Linear HHeH³⁺ along a magnetic field of 4.7e7 T

Nuclei of charges 1, 2 and 1 are fixed on the z axis at −0.9, 0 and 0.9, at distances r₁, r₂ and r₃ from the electron. In atomic units the nonrelativistic electron has H = ½(p + A)² − 100 − 1/r₁ − 2/r₂ − 1/r₃, with A = 100(−y, x, 0), so B = 200, and the lowest Landau level is at 0. In the 3D continuum, enclose E, the lowest level with L_z = 0.

Bounds, including those on constants and percentages, are rounded outwards (lower ones down, upper ones up), as are the least and greatest depths. Gaps and percentages come from the printed numbers.

A share 0.36 of p²/2 holds the united charge's level n = 1 at −8/0.36, and lowers the Landau level by 100(1 − √0.64) ≈ 20.0, so E ≥ −42.3.

The Landau level n costs 200n. Let Vₙ(z) be the attraction's element between levels 0 and n. A unit charge at the origin has V₀ = 10·g, with ζ = 10·|z| and g = √π exp(ζ²) erfc ζ. That peaks at √(100π) ≤ 17.8, where (Vₙ/V₀)² = 1/4, 9/64 and 25/256 for n = 1, 2, 3, and falls as 1/|z| − 0.005/|z|³. On n ≥ 1, a computed matrix norm gives 1/r ≤ 1.61n√B, so the attraction uses at most 4·1.61/√200 ≤ 0.46 of those levels' cost. Completing the square on them puts E between the lowest levels of the 1D wells V₀ (of all the nuclei) and
  W = V₀ + Y/0.54,  Y = Σ Vₙχₙ over all n ≥ 1.
Freezing z gives χₙ = Vₙ/(200n), and Schur's test allows the smoothed χₙ = (200n + ½p_z²)⁻¹Vₙ. The table's Y is summed from unrounded Vₙ.
z | axial attraction | V₀ | V₁ | V₂ | frozen Y | smoothed Y
0 | ∞ | 37.7 | 17.7 | 13 | 2.8 | 1.4
0.45 | 7.41 | 7.25 | 0.146 | 0.0088 | 1.1e-4 | 1.3e-4
0.9 | ∞ | 20.5 | 8.88 | 6.6 | 0.69 | 0.35
0.925 | 42.7 | 16.4 | 5.19 | 3.2 | 0.18 | 0.15
0.95 | 22.6 | 13.5 | 3.20 | 1.7 | 0.061 | 0.064
1 | 12.5 | 10.1 | 1.38 | 0.50 | 0.010 | 0.014
1.1 | 7.32 | 6.84 | 0.378 | 0.072 | 7.3e-4 | 0.0011
1.4 | 3.86 | 3.82 | 0.0398 | 0.0019 | 7.9e-6 | 9.0e-6
2.9 | 1.45 | 1.45 | 0.00112 | 3.1e-6 | 6.3e-9 | 6.3e-9

The nodes of u″ = −q²u, q² = 2(depth + ε), count the levels below ε. Take ε = −21.9 with the frozen W's greatest depth in each step, and ε = −12.7 with V₀'s least. Start from u′(0) = 0, by symmetry, and carry q and u′/u unrounded.
z | greatest | q | final u′/u | least | q | final u′/u
0 to 0.01 | 42.8 | 6.47 | −0.419 | 33.9 | 6.51 | −0.425
0.01 to 0.03 | 36.9 | 5.48 | −1.03 | 28.2 | 5.57 | −1.06
0.03 to 0.04 | 29.4 | 3.87 | −1.19 | 25.9 | 5.14 | −1.33
0.04 to 0.06 | 26.7 | 3.10 | −1.42 | 22.3 | 4.38 | −1.77
0.06 to 0.09 | 22.7 | 1.26 | −1.53 | 18.3 | 3.35 | −2.22
0.09 to 0.12 | 18.6 | 2.57i | −1.40 | 15.6 | 2.41 | −2.57
0.12 to 0.16 | 15.8 | 3.49i | −0.967 | 13.1 | 0.894 | −2.90
0.16 to 0.21 | 13.2 | 4.17i | −0.114 | 11 | 1.84i | −3.19
0.21 to 0.3 | 11.1 | 4.65i | 1.74 | 8.81 | 2.79i | −3.48
0.3 to 0.7 | 8.83 | 5.11i | 5.03 | 7.01 | 3.37i | −5.44
Beyond 0.7 the depths 21.8 and 0 add a node if u′/u < −0.447 and −5.04. With 0 and 1 nodes in z > 0, −21.9 ≤ E ≤ −12.7.

With fine steps, and χ₁ to χ_N smoothed and used in the trial f(z)(|0⟩ + Σχₙ|n⟩):
N | lower | upper | gap/binding | seconds
0 | −14.73 | −14.24 | 3.4% | 0.6
1 | −14.65 | −14.37 | 1.9% | 0.6
3 | −14.62 | −14.40 | 1.5% | 0.6
10 | −14.61 | −14.42 | 1.3% | 0.6
40 | −14.61 | −14.42 | 1.3% | 0.6
Relative gaps use the electron's binding energy at the best upper bound, 14.42, or about 390 eV. The adiabatic approximation, which keeps V₀ alone, has its level between −14.25 and −14.24. So the fine steps account for a gap of at most 0.070%, and that approximation misses between 1.1% and 2.6% of the binding. The binding energy is overstated 2.9 times by the shared kinetic energy.

The adiabatic state has ⟨V₀⟩ ≈ 17.6 and √⟨z²⟩ ≈ 0.224 (uncertified), and rms distance from the axis √(2/200) ≈ 0.100.

At spacing R the nuclei repel with (9/2)/R:
R | E from | to | total from | to
0.225 | −22.9 | −22.5 | −2.9 | −2.5
0.45 | −17.9 | −17.6 | −7.9 | −7.6
0.675 | −15.7 | −15.4 | −9.1 | −8.7
0.9 | −14.7 | −14.4 | −9.7 | −9.4
1.35 | −13.8 | −13.5 | −10.5 | −10.1
1.8 | −13.4 | −13.1 | −10.9 | −10.6
3.6 | −12.8 | −12.6 | −11.6 | −11.3
These points don't bracket a minimum. A lone He⁺ with L_z = 0 has its lowest level between −12.2 and −12.0, below every total here.